Is there a gap in a weighted Fredkin chain?

Each site of an infinite chain has the states |u⟩, |d⟩, and H = Σhᵢ, where hᵢ acts on 3 consecutive sites as P₁ + P₂, with orthogonal projectors on
P₁: |udu⟩ − |uud⟩
P₂: |dud⟩ − 4|udd⟩
Bound Δ, the infimum of the positive spectrum over all finite defects and domain walls between zero-energy states.

Lower bounds on the levels εₘ are rounded down.

The moves conserve the count N(d). Up to period 3, the repeating patterns on which no term acts are u and d.

On 4 sites, h₁+h₂ splits the strings on which it acts into connected classes:
uuud uudu uduu: [[1,−1,0], [−1,2,−1], [0,−1,1]]/2, eigenvalues 0, 1/2, 3/2
uudd udud: [[49,−25], [−25,19]]/34, characteristic polynomial 34x² − 68x + 9, eigenvalues (34 − 5√34)/34, (34 + 5√34)/34
uddu duud dudu: [[32,0,−8], [0,17,−17], [−8,−17,19]]/34, characteristic polynomial x(34x² − 68x + 33), eigenvalues 0, (34 − √34)/34, (34 + √34)/34
uddd dudd ddud: [[16,−4,0], [−4,17,−4], [0,−4,1]]/17, eigenvalues 0, 13/17, 21/17

On 5 sites, h₁+h₂+h₃ has these lowest classes:
uuuud uuudu uuduu uduuu: [[1,−1,0,0], [−1,2,−1,0], [0,−1,2,−1], [0,0,−1,1]]/2, characteristic polynomial x(x − 1)(2x² − 4x + 1), eigenvalues 0, (2 − √2)/2, 1, (2 + √2)/2
uuudd uudud uuddu uduud ududu: [[49,−25,0,0,0], [−25,36,0,−17,0], [0,0,49,0,−25], [0,−17,0,34,−17], [0,0,−25,−17,36]]/34, characteristic polynomial (68x² − 170x + 67)(68x³ − 238x² + 203x − 18), eigenvalues 0.100, (85 − √2669)/68, 1.21, (85 + √2669)/68, …
uuddd ududd uddud duudd dudud: [[49,−25,0,0,0], [−25,51,−8,0,0], [0,−8,34,0,−8], [0,0,0,49,−25], [0,0,−8,−25,21]]/34, eigenvalues 0.135, 0.666, 1.08, 1.89, …
udduu duuud duudu duduu: [[32,0,0,−8], [0,17,−17,0], [0,−17,34,−17], [−8,0,−17,19]]/34, characteristic polynomial x(x − 1)(68x² − 136x + 49), eigenvalues 0, (34 − √323)/34, 1, (34 + √323)/34
udddd duddd ddudd dddud: [[16,−4,0,0], [−4,17,−4,0], [0,−4,17,−4], [0,0,−4,1]]/17, characteristic polynomial x(x − 1)(289x² − 578x + 257), eigenvalues 0, (17 − 4√2)/17, 1, (17 + 4√2)/17

Lower bounds. Let εₘ be the least nonzero level of m consecutive terms with open ends. Terms more than 2 apart commute, so their products are ≥ 0, and ‖h‖ ≤ 1. Squaring the block and adding its translates, as Knabe did, then gives Δ ≥ (mεₘ − 2²)/(m − 2), which no length below makes positive. A semidefinite program also looks for a γ for which H² − γH splits into positive m-term pieces and positive distant products, so Δ ≥ γ.
m | largest matrix | εₘ ≥ | in the class of | unknowns in the program | γ | seconds
3 | 5 | 0.1000 | uuudd | 12 | fails (≈ −0.037) | 0.03
4 | 9 | 0.0749 | uuuudd | 54 | none | 0.04
5 | 14 | 0.0585 | uuuuudd | 200 | none | 0.06
6 | 28 | 0.0471 | uuuuuudd | – | not run | 0.03
7 | 48 | 0.0388 | uuuuuuudd | – | not run | 0.04
8 | 90 | 0.0326 | uuuuuuuudd | – | not run | 0.1
9 | 165 | 0.0278 | uuuuuuuuudd | – | not run | 0.3

Upper bounds. H maps a finite defect in such patterns only to other shapes and positions of it, and any positive level among these is at least Δ (z is the Bloch phase per step, tried at ±1). A search of hundreds of defects for low levels gave these examples:
- …ddd u ddd… only hops, in steps of 1. On it 17H = 17 − 4z − 4z⁻¹. At z = 1 this is 9/17.
- …uuu d uuu… only hops, in steps of 1. On it 2H = 2 − z − z⁻¹. Its rank is 0 at z = 1 but 1 at z = −1. So a band rises continuously from zero, as about 0.50 times the squared change in wave number.

Hence Δ = 0, and no block of any length could give a positive bound.